Two electrons in a plane and a fixed charge of 1.2, antisymmetric: finding a lower bound with a short, complete proof

Electrons 1 and 2 move in the xy plane around a fixed nucleus of charge 1.2. Their distances from it are a and b, and from each other u, and ∇ acts on the coordinates of both. E is the lowest level with orbital angular momentum 0 whose spatial wave function is antisymmetric in 1 and 2 and even under y → −y. In atomic units
  H = −∇²/2 + V, with V = −6/(5a) − 6/(5b) + 1/u.
A large variational calculation gives E ≈ −2.8975 (computed), and the continuum for this symmetry starts at −2.88. The task is to prove a lower bound without a basis set.

Use Hylleraas's coordinates s = a + b, t = a − b and u. Let p = ab, and let c = (a² + b² − u²)/(2ab) be the cosine of the angle at the nucleus. So V = 1/u − 6s/(5p), and the configurations are |t| ≤ u ≤ s. The lowest state is unique and has no nodes beyond those that its symmetry forces, so it is χ times a function of s, t and u that is even in t, where χ = st. As ∇²χ = 0, ∇²(χf) = χΔf, where Δf = ∇²f + 2∇χ·∇f/χ. Then
  |∇s|² = 2, |∇t|² = 2, |∇u|² = 2, ∇s·∇t = 0, ∇s·∇u = s(1 − c)/u, ∇t·∇u = t(1 + c)/u, Δs = 4/s + s/p, Δt = 4/t − t/p, Δu = 6/u.

The local energy of φ = χ exp(−S) is
  W = Hφ/φ = V + ΔS/2 − |∇S|²/2.
For any state ψ of this form, integration by parts gives ⟨ψ|H − W|ψ⟩ = ∫|∇ψ − ψ∇φ/φ|²/2 ≥ 0, so E ≥ inf W (Barta's inequality). Here S must be finite inside the region. It may have cusps, but no kink across a surface, which would add a delta function to W. To be checked by hand, the proof must be short, so allow at most 50 terms in the numerator of W minus a constant, as one fraction in s, t and u. Limits are for ε → 0⁺. Proved bounds are rounded outwards.

A beam search adds simple terms to S one at a time, within that limit, with constants sized from the variational calculation. At each step it keeps up to three forms of S, judged by their gap to the computed E and the length of the numerator, and in all it tries about 160. The steps below retrace the start of the winning form, and show in hindsight that all but the last fall short of the final bound. Each new term is compared with others that are picked afterwards, from those that do clearly worse, or from the best few of those that are too long for the search.

Start with S = αs, for which
  W = 2α/s + 1/u − α² + (5α − 12)s/(10p).
A search over simple configurations finds a few that bound inf W from above.
  At s = 1 + ε, t = 1, u = 1 (electron 2 at the nucleus, in line on the same side of the nucleus), εW tends to C₁ = α − 12/5, which must not be negative.
  At s = 2/ε, t = 0, u = 1/ε (both far away, 60° apart as seen from the nucleus), W tends to W₁ = −α².
So inf W ≤ W₁ + 3C₁ = −α² + 3α − 36/5 = −99/20 − (2α − 3)²/4. Whatever the coefficients, that is at most −4.9.

Some candidates for a term βf, with all the coefficients optimized (computed):
  f | terms in the numerator | best β | inf W
  u³/(10 + s)³ | 70 | no gain (meaning under about 1% of what is left to gain)
  t²u/s² | 18 | −0.18 | −4.49
  t²/s | 8 | −0.32 | −3.50
  t²/u | 13 | −0.17 | −5.10
  st²/(s² + t²) | 14 | −0.72 | −4.75
  u²/(20 + s)² | 42 | no gain
Another candidate within the limit, ln(5 + a) + ln(5 + b), does better at this step. But the winning form has f = t²/s, for which Δf = 12/s − 3t²/(sp), so that S = αs + βt²/s.
The winning form has one more term, s²/(5 + s), which raises inf W to about −3.22 (computed). But no short proof is found beyond this step, so stop here.
This step's optimum has α ≈ 1.43 and β ≈ −0.322. To leave room to round the coefficients, aim for E ≥ −3.6. The best bound proved along the way is E ≥ −3.26, with S = 8s/5 − 2t²/(5s) − 2s²/(5(5 + s)), but its proof is not short enough to check by hand.

Round the coefficients to fractions one at a time, optimizing the rest again. Repeat with larger denominators, and keep the shortest proof found. With S = 36s/25 − 8t²/(25s),
  ∂S/∂s = 36/25 + 8t²/(25s²)
  ∂S/∂t = −16t/(25s)
  ∂S/∂u = 0
  ΔS = 48/(25s) + 36s/(25p) + 24t²/(25sp)
Multiply W + 3.6 by D = 625s⁴u(s² − t²), which is positive, one part at a time:
  D(V + 3.6) = 625s⁶ − 3000s⁵u − 625s⁴t² + 2250s⁶u − 2250s⁴t²u
  DΔS/2 = 2400s⁵u + 600s³t²u
  D|∇S|²/2 = 16u(9s² + 2t²)²(s² − t²) + 256s²t²u(s² − t²)
    = 1296s⁶u − 464s⁴t²u − 768s²t⁴u − 64t⁶u
  N = D(W + 3.6) = 625s⁶ − 600s⁵u − 625s⁴t² + 600s³t²u + 954s⁶u − 1786s⁴t²u + 768s²t⁴u + 64t⁶u
Take out squares, and factors that can't be negative in any configuration:
  N = s⁴(25 + 58u)(s² − t²) + 64u(14s² + t²)(s² − t²)² + 600s³(s − u)(s² − t²)
In the final forms, every term is a product of squares and of factors that are nonnegative in the allowed ranges, so W ≥ −3.6 everywhere, and E ≥ −3.6.